Ground state of 4 logarithmic charges on the interval (0, 1) beside 2 fixed charges

4 classical unit charges move on the interval (0, 1), with the pair energy −ln|x − x′|. Each also has the energy U(x) = −(1/2) ln|x| − 2 ln|x − 1|, from a charge 1/2 fixed at 0 and a charge 2 fixed at 1. Find the lowest energy E₀, and how close small clusters come to it from below.

Bounds are rounded outwards (lower ones down, upper ones up). Gaps come from the printed bounds.

With the order fixed, every term is convex, so the energy lies above its tangent plane and a stationary point is that sector's minimum. Following Stieltjes, let y = Π(x − x_i). The force on x_i from the other mobile charges is y″/(2y′), and must equal U′ = −(1/2)/x − 2/(x − 1). So (x² − x)y″ + (5x − 1)y′ vanishes at all 4 zeros of y, and is a multiple of y. The leading power fixes the factor as 32.

The operator acts as x ↦ 5x − 1, x² ↦ 12x² − 4x, x³ ↦ 21x³ − 9x², x⁴ ↦ 32x⁴ − 16x³. Matching powers from the top, each coefficient is the one before times −16/11, −9/20, −4/27, −1/32, so y is proportional to the shifted Jacobi polynomial 330x⁴ − 480x³ + 216x² − 32x + 1, with zeros at 0.042, 0.21, 0.464, 0.739.

The energy needs only symmetric functions. The discriminant Π(x_i − x_j)² is 2⁵·3⁻¹·5⁻⁴·7³·11⁻⁶, while |y(0)| = 2⁻¹·3⁻¹·5⁻¹·11⁻¹ and |y(1)| = 2⁻¹·3⁻¹·7·11⁻¹. So
E₀ = 3 ln 3 + 2.5 ln 5 − 3.5 ln 7 + 5.5 ln 11,
which lies between 13.697170 and 13.697171.

Cluster bounds, for comparison. Averaging over all subsets of m charges, E is 12/(m(m − 1)) times the mean energy of a subset in the weaker field tU, with t = (m − 1)/3. The same equation gives a subset's minimum. The last column is the gap per pair, relative to the unit coupling.
m | t | polynomial | best positions | minimum | factor | lower bound | gap
2 | 1/3 | 22x² − 16x + 1 | 0.069, 0.658 | 1.80766 | 6 | 10.845 | 48%
3 | 2/3 | 418x³ − 456x² + 120x − 5 | 0.051, 0.329, 0.711 | 6.39110 | 2 | 12.782 | 15%